Proving Temple's hypothesis for ¹A₁, ³A₁ and ³B₂ in BH₃⁶⁺ (T shape, R = 1.25 bohr)

Two electrons move in the continuum around fixed nuclei: H(2), H(3) and B are each a distance R from H(1), with H(2) and H(3) opposite and B at right angles to them, where R = 1.25. In atomic units Ĥ = h₁ + h₂ + 1/r₁₂, with h = −∇²/2 − 1/r_H(1) − 1/r_H(2) − 1/r_H(3) − 5/r_B. Energies omit the nuclear repulsion, 2·1/1.25 + 5/1.25 + 2·5/1.7678 + 1/2.5 ≈ 11.657. The point group is C2v, with H(1) at (0, 0, −0.78), H(2) at (0, 1.25, −0.78), H(3) at (0, −1.25, −0.78) and B at (0, 0, 0.47). In each of the sectors ¹A₁ (totally symmetric), ³A₁ and ³B₂ (transforming like y), the levels are E₀ ≤ E₁ ≤ …, with each multiplet counted once. How much repulsion must a bound on E₁ keep for Temple's inequality to bound E₀?

Bounds are rounded outwards (lower ones and ρ down, upper ones up). Gaps and widths come from the printed numbers, and the gaps are rounded up.

For a normalized ψ of K symmetrized correlated Gaussians, λ = ⟨Ĥ⟩ is an upper bound and r = (Ĥ − λ)ψ is the residual. If λ < ρ ≤ E₁, then (Ĥ − E₀)(Ĥ − ρ) ≥ 0, which gives Temple's E₀ ≥ λ − ‖r‖²/(ρ − λ). Even with half its kinetic energy, h is certified to stay above −30. So with T the electrons' kinetic energy and any s > 0, Ĥ + c ≥ (T + s)/2 for c = 60 + s/2. Dividing the product by Ĥ + c discounts the residual's short wavelengths, and gives the weighted bound E₀ ≥ λ − μ(ρ + c)/(ρ − λ) for a certified μ ≥ 2⟨r|(T + s)⁻¹|r⟩. Both norms are rounded up far enough to cover the rounding of λ.

The states of h below −1.42 are counted by the eigenvalues above 1 of its Birman–Schwinger kernel. Expanding that in 2024 Sturmians, with a bound on the rest, shows that eigenvalue number 31 is at most 0.98, so there are only 30: 13×a₁ + 7×b₂ + 7×b₁ + 3×a₂. Gaussian orbitals |i⟩ approximate those, and 4×a₁ + 2×b₂ + 2×b₁ more, marked °, allow for correlation. Bounds on their residuals prove h ≥ Σ eᵢ|i⟩⟨i| − 1.42(1 − P), where P projects on all 38. These are the main ones used below, with their radius about the centre of charge, their mean inverse distance from each kind of centre (which shows where they sit) and their e:

orbital | √⟨r²⟩ | ⟨1/r_H(1)⟩ | ⟨1/r_H(2)⟩ | ⟨1/r_B⟩ | e
1a₁ | 0.577 | 0.81 | 0.57 | 5.00 | −14.444
2a₁ | 0.947 | 1.50 | 0.78 | 1.17 | −5.903
1b₂ | 1.12 | 0.78 | 0.69 | 1.20 | −5.109
3a₁ | 1.4 | 0.56 | 0.47 | 1.30 | −4.577
2b₂ | 1.6 | 0.76 | 0.91 | 0.79 | −3.649
4a₁ | 1.5 | 1.03 | 0.73 | 0.92 | −3.614
3b₂ | 2.2 | 0.50 | 0.47 | 0.64 | −2.658
7a₁ | 2.7 | 0.37 | 0.34 | 0.63 | −2.368
4b₂ | 2.4 | 0.53 | 0.54 | 0.52 | −2.097
9a₁ | 2.7 | 0.61 | 0.46 | 0.53 | −2.048
5b₂ | 3.0 | 0.44 | 0.44 | 0.45 | −1.945
13a₁ | 4.3 | 0.26 | 0.24 | 0.38 | −1.459
14a₁° | 1.5 | 1.42 | 0.61 | 2.08 | −0.931
8b₂° | 1.7 | 0.79 | 0.62 | 1.71 | −0.826
15a₁° | 1.7 | 1.34 | 0.62 | 2.09 | −0.445
9b₂° | 1.8 | 0.71 | 0.59 | 1.75 | −0.291
17a₁° | 1.6 | 0.69 | 0.50 | 4.04 | 0.526

Without repulsion a configuration has its bare energy, the sum of its e. A state with an electron outside P is only known to lie above −14.444 − 1.42 = −15.864, a ceiling on every bound from these orbitals. Bazley's projection restores part of the repulsion: by Cauchy–Schwarz, 1/r₁₂ is at least the operator that is (Q r₁₂ Q)⁻¹ on a set Q of configurations and 0 elsewhere, so that replacement lowers every level. A bound is set either by an eigenvalue of the matrix inside Q or by something left outside. Q starts from the lowest two configurations. Each later step adds the lowest one outside if that holds the bound down, and otherwise the one that gains most at that step. The first few give a certificate: with their bare energies D on a diagonal and a rounded matrix M ≥ Q r₁₂ Q, completing squares in D + M⁻¹ − x leaves as many negative ones as there are eigenvalues below x. That is done with the exact M⁻¹ and shown rounded, without terms under 0.0005, and rounding M and x can leave it a little below the table's row for the same configurations. The conclusions use each table's last row, and not these short certificates. Each table also shows how far below λ the two bounds on E₀ fall with that ρ, rounded up.

¹A₁ has 17·18/2 (a₁⊗a₁) + 9·10/2 (b₂⊗b₂) + 9·10/2 (b₁⊗b₁) + 3·4/2 (a₂⊗a₂) = 249 configurations. With K = 128 (33 s), λ = −25.9066110, ‖r‖² = 2.89, s = 20, c = 70 and μ = 2.12×10⁻⁶.

added to Q | its bare energy | ρ set by | ρ | ρ − λ | Temple gap | weighted gap
nothing |  | 1a₁ 2a₁ | −20.347 | 5.5596110 | 0.520 | 0.0000190
(1a₁)² | −14.444 − 14.444 = −28.888 | 1a₁ 2a₁ | −20.347 | 5.5596110 | 0.520 | 0.0000190
1a₁ 2a₁ | −14.444 − 5.903 = −20.347 | Q's matrix | −19.456 | 6.4506110 | 0.449 | 0.0000167
1a₁ 4a₁ | −14.444 − 3.614 = −18.058 | Q's matrix | −19.411 | 6.4956110 | 0.445 | 0.0000166
1a₁ 15a₁° | −14.444 − 0.445 = −14.889 | Q's matrix | −19.403 | 6.5036110 | 0.445 | 0.0000165
1a₁ 14a₁° | −14.444 − 0.931 = −15.375 | Q's matrix | −19.391 | 6.5156110 | 0.444 | 0.0000165
1a₁ 9a₁ | −14.444 − 2.048 = −16.492 | Q's matrix | −19.370 | 6.5366110 | 0.443 | 0.0000165
all 249 |  | Q's matrix | −19.317 | 6.5896110 | 0.439 | 0.0000164

Dropping the repulsion already gives ρ > λ. For the first three, with x = −19.412:

rows of M | rows of M⁻¹, to four decimals | diagonal of D + M⁻¹ − x
0.439  −0.082  −0.048 | 2.3275  0.2006  0.1111 | −7.1485
−0.082  1.143  −0.346 | 0.2006  0.9522  0.2079 | 0.0172
−0.048  −0.346  1.631 | 0.1111  0.2079  0.6605 | 2.0145

The quadratic form is about −7.148(v₁ − 0.028v₂ − 0.016v₃)² + 2.016(v₃ + 0.105v₂)² + 0.0008v₂². Outside Q nothing is below 1a₁ 3a₁ at −19.021, so E₁ ≥ −19.412, against the table's −19.411.

³A₁ has 17·16/2 (a₁⊗a₁) + 9·8/2 (b₂⊗b₂) + 9·8/2 (b₁⊗b₁) + 3·2/2 (a₂⊗a₂) = 211 configurations. With K = 256 (110 s), λ = −19.385438, ‖r‖² = 2.42, s = 20, c = 70 and μ = 8.60×10⁻⁶.

added to Q | its bare energy | ρ set by | ρ | ρ − λ | Temple gap | weighted gap
nothing |  | 1a₁ 3a₁ | −19.021 | 0.364438 | 6.65 | 0.001204
1a₁ 2a₁ | −14.444 − 5.903 = −20.347 | 1a₁ 3a₁ | −19.021 | 0.364438 | 6.65 | 0.001204
1a₁ 3a₁ | −14.444 − 4.577 = −19.021 | Q's matrix | −18.132 | 1.253438 | 1.94 | 0.000356
1a₁ 7a₁ | −14.444 − 2.368 = −16.812 | Q's matrix | −18.106 | 1.279438 | 1.90 | 0.000349
1a₁ 17a₁° | −14.444 + 0.526 = −13.918 | Q's matrix | −18.086 | 1.299438 | 1.87 | 0.000344
1a₁ 13a₁ | −14.444 − 1.459 = −15.903 | Q's matrix | −18.068 | 1.317438 | 1.84 | 0.000340
2a₁ 3a₁ | −5.903 − 4.577 = −10.480 | Q's matrix | −18.066 | 1.319438 | 1.84 | 0.000339
all 211 |  | Q's matrix | −18.034 | 1.351438 | 1.80 | 0.000331

Dropping the repulsion already gives ρ > λ. For the first three, with x = −18.107:

rows of M | rows of M⁻¹, to four decimals | diagonal of D + M⁻¹ − x
1.179  −0.082  −0.012 | 0.8529  0.0653  0.0134 | −1.3871
−0.082  1.135  −0.314 | 0.0653  0.9208  0.1264 | 0.0068
−0.012  −0.314  2.293 | 0.0134  0.1264  0.4535 | 1.7485

The quadratic form is about 1.748(v₃ + 0.008v₁ + 0.072v₂)² − 1.387(v₁ − 0.046v₂)² + 0.0006v₂². Outside Q nothing is below 1a₁ 4a₁ at −18.058, so E₁ ≥ −18.107, against the table's −18.106.

³B₂ has 17·9 (a₁⊗b₂) + 9·3 (b₁⊗a₂) = 180 configurations. With K = 256 (110 s), λ = −18.531830, ‖r‖² = 2.28, s = 20, c = 70 and μ = 1.01×10⁻⁵.

added to Q | its bare energy | ρ set by | ρ | ρ − λ | Temple gap | weighted gap
nothing |  | 1a₁ 2b₂ | −18.093 | 0.438830 | 5.20 | 0.001195
1a₁ 1b₂ | −14.444 − 5.109 = −19.553 | 1a₁ 2b₂ | −18.093 | 0.438830 | 5.20 | 0.001195
1a₁ 2b₂ | −14.444 − 3.649 = −18.093 | Q's matrix | −17.443 | 1.088830 | 2.10 | 0.000488
1a₁ 5b₂ | −14.444 − 1.945 = −16.389 | Q's matrix | −17.429 | 1.102830 | 2.07 | 0.000482
1a₁ 8b₂° | −14.444 − 0.826 = −15.270 | Q's matrix | −17.410 | 1.121830 | 2.04 | 0.000474
1a₁ 4b₂ | −14.444 − 2.097 = −16.541 | Q's matrix | −17.395 | 1.136830 | 2.01 | 0.000468
1a₁ 9b₂° | −14.444 − 0.291 = −14.735 | Q's matrix | −17.387 | 1.144830 | 2.00 | 0.000465
all 180 |  | Q's matrix | −17.369 | 1.162830 | 1.97 | 0.000458

Dropping the repulsion already gives ρ > λ. For the first three, with x = −17.43:

rows of M | rows of M⁻¹, to four decimals | diagonal of D + M⁻¹ − x
1.112  −0.293  −0.052 | 0.9467  0.1733  0.0374 | −1.1763
−0.293  1.672  −0.332 | 0.1733  0.6439  0.0780 | −0.0191
−0.052  −0.332  2.858 | 0.0374  0.0780  0.3596 | 1.4006

The quadratic form is about 1.401(v₃ + 0.027v₁ + 0.056v₂)² − 1.177(v₁ − 0.145v₂)² + 0.0015v₂². Outside Q nothing is below 1a₁ 3b₂ at −17.102, so E₁ ≥ −17.43, against the table's −17.429.

Below, E₀ is enclosed by λ and the smallest gap. Separate Ritz calculations bound E₁ from above. The width of E₀'s enclosure is given relative to the ionization energy (the ion's ground energy, from a separate trial function, less this level's upper bound: −14.436 + 25.906 = 11.470 for ¹A₁, −14.436 + 19.385 = 4.949 for ³A₁, −14.436 + 18.531 = 4.095 for ³B₂).

sector | leading configurations of E₀ → E₁ (uncertified) | E₀ | width | E₁ | E₁ − E₀
¹A₁ | (1a₁)² (98%) → 1a₁ 2a₁ (96%) | [−25.9066274, −25.9066110] | 0.00014% | [−19.317, −19.262] | [6.589, 6.645]
³A₁ | 1a₁ 2a₁ (98%) → 1a₁ 3a₁ (96%) | [−19.385769, −19.385438] | 0.0067% | [−18.034, −18.005] | [1.351, 1.381]
³B₂ | 1a₁ 1b₂ (95%) → 1a₁ 2b₂ (94%) | [−18.532288, −18.531830] | 0.011% | [−17.369, −17.330] | [1.162, 1.203]

The second Ritz value of ψ's Gaussians, −19.177 in ¹A₁ and −18.002 in ³A₁, is above E₁ and would be a false ρ. The lowest triplet is ³A₁, as the same methods give ³B₂ ≥ −18.532288, ³B₁ ≥ −18.295 and ³A₂ ≥ −16.757.